Contact forces on a line: energy bounds for AABBC with masses 1 : 2 : 4

Particles on a continuous line, at zero total momentum, have H = Σpᵢ²/2mᵢ − Σgᵢⱼ δ(xᵢ − xⱼ), with ħ = 1, masses m_A = 1, m_B = 2 and m_C = 4, and couplings g_AA = −1, g_AB = 4, g_AC = 1, g_BB = 0 and g_BC = 3. Like particles are bosons. Bound the bottom E of the spectrum of AABBC, and test its stability.

Bounds given as decimals are rounded outwards (lower ones down, upper ones up), and decimal values of ε down. Percentages come from the printed numbers.

Pairs. If the kinetic energy is shared out as Σaᵢⱼpᵢⱼ², with pᵢⱼ conjugate to xᵢ − xⱼ, each attractive pair contributes at least −g²/4a. With μ the reduced mass, the naive a = 1/(8μ) drops the pairs' overall motion, and Hall and Post's a = (mᵢ + mⱼ)/(2μΣm) does not. Their optimized version also mixes spectators' momenta into each pᵢⱼ (particles are numbered alphabetically). Percentages are gaps to the best upper bound, relative to its size.
The attractive pairs AB, AC and BC get a = (3/16, 5/32, 3/32) and E ≥ 4 × (−64/3) + 2 × (−8/5) + 2 × (−24) = −2048/15 (180%), or a = (9/40, 5/16, 9/40) and E ≥ 4 × (−160/9) + 2 × (−4/5) + 2 × (−10) = −4172/45 (90%). With p₁₃ = (p₁ − p₃)/2 − (7/32)p₂ − (17/168)p₄ − (127/672)p₅, p₁₅ = (p₁ − p₅)/2 − (80/323)p₂ − (70/323)(p₃ + p₄) and p₃₅ = (p₃ − p₅)/2 − (13/392)(p₁ + p₂) − (9/49)p₄, the shares can be a = (0.4266, 0.1059, 0.2444), rounded down, and E ≥ −60.64 (24%).

Orderings. Cut space into the orderings of the particles, and split each contact's g into shares y and y′ for the two orderings that meet there. In one ordering, give the particles numbers u that step up by y from left to right. Completing the squares |∂ᵢΨ + 2mᵢuᵢΨ|², with Σmu shifted to 0, absorbs those shares and leaves the energy ε = −2[Σmu² − (Σmu)²/Σm], so E ≥ min ε. One choice is y = g/2. Another is Barta's, 2mᵢuᵢ = −∂ᵢ ln ψ for ψ = exp(−Σκᵢⱼ|xᵢ − xⱼ|) with κ = μg, and then ε is ψ's local energy. Mirror images are counted together.
Here κ = −1/2 (AA), 8/3 (AB), 4/5 (AC), 0 (BB) and 4 (BC).
ordering | ε for y = g/2 | 2mu from ψ | its ε
AABBC | −117/4 | −169/30, −199/30, 4/3, 4/3, 48/5 | −50.28
AABCB | −1041/20 | −169/30, −199/30, 4/3, 8/5, 28/3 | −60.41
AACBB | −249/20 | −169/30, −199/30, −32/5, 28/3, 28/3 | −86.55
ABABC | −142 | −169/30, −4, −13/10, 4/3, 48/5 | −32.68
ABACB | −326/5 | −169/30, −4, −13/10, 8/5, 28/3 | −42.81
ABBAC | −46 | −169/30, −4, −4, 121/30, 48/5 | −43.53
ABBCA | −134/5 | −169/30, −4, −4, 8, 169/30 | −47.74
ABCAB | −294/5 | −169/30, −4, 0, 3/10, 28/3 | −41.69
ABCBA | −67 | −169/30, −4, 0, 4, 169/30 | −39.74
ACABB | −31 | −169/30, −8, −151/30, 28/3, 28/3 | −80.09
ACBAB | −486/5 | −169/30, −8, 4, 3/10, 28/3 | −49.69
BAABC | −1509/20 | −28/3, −3/10, −13/10, 4/3, 48/5 | −34.64
BAACB | −501/20 | −28/3, −3/10, −13/10, 8/5, 28/3 | −44.77
BABAC | −646/5 | −28/3, −3/10, −4, 121/30, 48/5 | −45.48
BACAB | −51 | −28/3, −3/10, 0, 3/10, 28/3 | −43.65
BBAAC | −361/20 | −28/3, −28/3, 151/30, 121/30, 48/5 | −75.88
Halving is limited by ABABC, where u = (0, 2, 4, 6, 15/2) and E ≥ −2[321 − 50²/10] = −142 (191%). Barta's choice is limited by AACBB, and gives E ≥ −86.55 (77%).

Best shares. Maximizing min ε, with y + y′ ≥ g at each contact, is a convex problem, whose solution is rounded here. The last column compares its multipliers with the orderings' probabilities in the best one-term trial state, each rounded so that they add up to 1.
ordering | y | ε | probability
AABBC | −0.5, 3.22, 0, 1.32 | −49.39 | 0.064 / 0.064
AABCB | −0.5, 2.78, 0.62, 1.68 | −49.28 | 0.085 / 0.068
AACBB | −0.5, 1.94, 2.38, 0 | −49.45 | 0.071 / 0.048
ABABC | 1.87, 0.78, 1.08, 1.07 | −49.55 | 0.061 / 0.077
ABACB | 1.58, 1.22, 0.61, 1.93 | −49.38 | 0.078 / 0.082
ABBAC | 2.25, 0, 2.92, −0.65 | −49.39 | 0.058 / 0.066
ABBCA | 2.38, 0, 1.87, 1.65 | −49.23 | 0.113 / 0.115
ABCAB | 1.62, 1.42, 0.39, 1.99 | −49.41 | 0.090 / 0.098
ABCBA | 2.01, 1.13, 1.13, 2.01 | −49.66 | 0.070 / 0.081
ACABB | 1.28, −0.94, 3.67, 0 | −49.53 | 0.058 / 0.041
ACBAB | 1.53, 1.58, 0.33, 1.62 | −49.34 | 0.074 / 0.070
BAABC | 2.13, −0.5, 1.57, 0.93 | −49.44 | 0.038 / 0.047
BAACB | 2.42, −0.5, 0.9, 2.07 | −49.33 | 0.047 / 0.050
BABAC | 1.75, 0.22, 2.43, −0.53 | −49.42 | 0.037 / 0.040
BACAB | 2.38, 0.1, 0.1, 2.38 | −49.25 | 0.027 / 0.030
BBAAC | 0, 3.78, −0.5, −0.28 | −49.44 | 0.029 / 0.023
So E ≥ −49.66, and with six decimals in y, E ≥ −49.40 (1.3%, 0.1 s).

Upper bounds. The state exp(−Σ c × gap between neighbours) is continuous if each rate c depends only on the two groups that the gap separates, and an ordering then has weight Π1/c, as does its mirror image.
Barta's ψ has c = 169/30 (A|ABBC), 28/3 (B|AABC), 48/5 (C|AABB), 184/15 (AA|BBC), 289/30 (AB|ABC), 409/30 (AC|ABB), 56/3 (BB|AAC) and 164/15 (BC|AAB), and the weighted mean of its unrounded ε gives E ≤ −47.93. Rates (5.7, 9.4, 10, 12, 10, 14, 17, 12) give −48.26, and a sum of six such terms gives −48.77 (8.5 s).

Result. The same method bounds the fragments, whose energies are the break-up thresholds. For the whole cluster, −49.40 ≤ E ≤ −48.77. The thresholds obey E(ABBC) ≥ −31.32, E(AABB) ≥ −25.04, E(AABC) ≥ −20.88 and E(ABC) + E(AB) ≥ −19.40, and the rest are no lower than the last, so AABBC is stable by at least 17.